A particle in a polyiamond of 34 triangles

·· ▼A ▲B ▼C ▲D ▼E ▲F ▼G ··
▼H ▲I ▼J ▲K ▼L ▲M ▼N ▲O ▼P
·· ·· ▲Q ▼R ▲S ▼T ▲U ▼V ··
·· ▲W ▼X ▲Y ▼Z ▲a ▼b ▲c ··
·· ▼d ▲e ▼f ▲g ▼h ·· ·· ··

These equilateral triangles of side 1 are joined along their common edges. Bound the lowest eigenvalue λ₁ of the continuum −∇² with hard walls. Is the uncorrected Crouzeix–Raviart level a lower bound?

Bounds are rounded outwards (lower ones down, upper ones up), and the tabulated levels μ are rounded down. Gaps and percentages come from the printed numbers.

The area is 17√3/2, so Faber–Krahn gives λ₁ ≥ 1.234. Along the three lattice directions, chord lengths ℓ are at most (5, 5, 5) in K; (5, 5, 4) in L, M and Z; (5, 4, 4) in D and a. Each chord costs at least π²/ℓ², |∇ψ|² is 2/3 of the three squared derivatives' sum, and no triangle, listed or not, has a smaller Σ1/ℓ² than the first, so λ₁ ≥ (2π²/3)(1/25 + 1/25 + 1/25) ≥ 0.7895.

Crouzeix–Raviart functions are linear on each triangle and match only at edge midpoints. Their lowest level μ obeys μu = 16u − 4s, where s sums u over the other edges of an edge's two triangles. By Collatz–Wielandt, the largest s/u for any positive u on the 41 inner edges bounds μ from below:

edge | u | s | s/u ≤
AB | 17 | 25 + 37 = 62 | 3.648
BC | 25 | 17 + 37 + 35 = 89 | 3.560
BJ | 37 | 17 + 25 + 30 + 63 = 135 | 3.649
CD | 35 | 25 + 36 + 66 = 127 | 3.629
DE | 36 | 35 + 66 + 30 = 131 | 3.639
DL | 66 | 35 + 36 + 82 + 88 = 241 | 3.652
EF | 30 | 36 + 22 + 50 = 108 | 3.600
FG | 22 | 30 + 50 = 80 | 3.637
FN | 50 | 30 + 22 + 78 + 51 = 181 | 3.620
HI | 9 | 30 | 3.334
IJ | 30 | 37 + 9 + 63 = 109 | 3.634
JK | 63 | 37 + 30 + 82 + 80 = 229 | 3.635
KL | 82 | 66 + 63 + 80 + 88 = 297 | 3.622
KR | 80 | 63 + 82 + 57 + 89 = 291 | 3.638
LM | 88 | 66 + 82 + 78 + 95 = 321 | 3.648
MN | 78 | 50 + 88 + 95 + 51 = 284 | 3.642
MT | 95 | 88 + 78 + 98 + 83 = 347 | 3.653
NO | 51 | 50 + 78 + 24 + 34 = 186 | 3.648
OP | 24 | 51 + 34 = 85 | 3.542
OV | 34 | 51 + 24 + 49 = 124 | 3.648
QR | 57 | 80 + 37 + 89 = 206 | 3.615
QX | 37 | 57 + 27 + 49 = 133 | 3.595
RS | 89 | 80 + 57 + 98 + 89 = 324 | 3.641
ST | 98 | 95 + 89 + 89 + 83 = 356 | 3.633
SZ | 89 | 89 + 98 + 69 + 69 = 325 | 3.652
TU | 83 | 95 + 98 + 49 + 60 = 302 | 3.639
UV | 49 | 34 + 83 + 60 = 177 | 3.613
Ub | 60 | 83 + 49 + 55 + 32 = 219 | 3.650
WX | 27 | 37 + 10 + 49 = 96 | 3.556
Wd | 10 | 27 + 9 = 36 | 3.600
XY | 49 | 37 + 27 + 69 + 45 = 178 | 3.633
YZ | 69 | 89 + 49 + 45 + 69 = 252 | 3.653
Yf | 45 | 49 + 69 + 22 + 23 = 163 | 3.623
Za | 69 | 89 + 69 + 55 + 39 = 252 | 3.653
ab | 55 | 60 + 69 + 39 + 32 = 200 | 3.637
ah | 39 | 69 + 55 + 17 = 141 | 3.616
bc | 32 | 60 + 55 = 115 | 3.594
de | 9 | 10 + 22 = 32 | 3.556
ef | 22 | 45 + 9 + 23 = 77 | 3.500
fg | 23 | 45 + 22 + 17 = 84 | 3.653
gh | 17 | 39 + 23 = 62 | 3.648

So μ ≥ 16 − 4×347/95 = 132/95, from MT. Liu's bound 1/λ₁ ≤ 1/μ + (0.1893h)² allows for what such functions miss on triangles of side h. With h = 1 it gives λ₁ ≥ 1.323. From above, take a continuous piecewise linear ψ with these values on the lattice with h = 1/2, where dots lie on the wall:

     ·   ·   ·   ·   ·   ·   ·   ·   ·
       ·   2   4   6   6   5   2   ·
 ·   ·   ·   5   9  12  11   8   ·   ·   ·
   ·   0   2   8  14  16  14   8   3   ·
     ·   ·   ·  12  18  18  13   6   ·
           ·   9  17  19  16   8   ·
         ·   7  14  18  16  10   ·
       ·   5  11  14  14   9   4   ·
     ·   3   6   9  10   7   ·   ·   ·
       ·   3   4   5   4   ·
         ·   ·   ·   ·   ·

With Σψ² = 5294 and Σψψ′ = 14169 over neighbouring pairs, λ₁ ≤ 32(15882 − 14169)/(15882 + 14169) ≤ 1.825. On finer meshes, the same two methods give:

h | edges | μ | lower | upper | gap/upper | time
1/2 | 184 | 1.596 | 1.573 | 1.812 | 13% | 9 ms
1/4 | 776 | 1.6507 | 1.6446 | 1.7297 | 4.9% | 20 ms
1/8 | 3184 | 1.67189 | 1.6703 | 1.7024 | 1.9% | 40 ms
1/16 | 12896 | 1.6803 | 1.6799 | 1.6925 | 0.74% | 0.5 s (also bounding λ₂ to λ₅)

Given λ₂ ≥ 3.18 from the last mesh, Lehmann–Goerisch with 2625 quartic functions narrows this to 1.686140 ≤ λ₁ ≤ 1.686199.

At h = 1, μ ≈ 1.454. With λ₁ ≈ 1.6862, and from h = 1 to 1/16, μ/λ₁ − 1 is −14%, −5.3%, −2.1%, −0.85% and −0.35%. So μ isn't seen to exceed λ₁ on these meshes, though only Liu's term guarantees a bound. That term accounts for 20% of the slack at h = 1/2 and 6.3% at 1/16.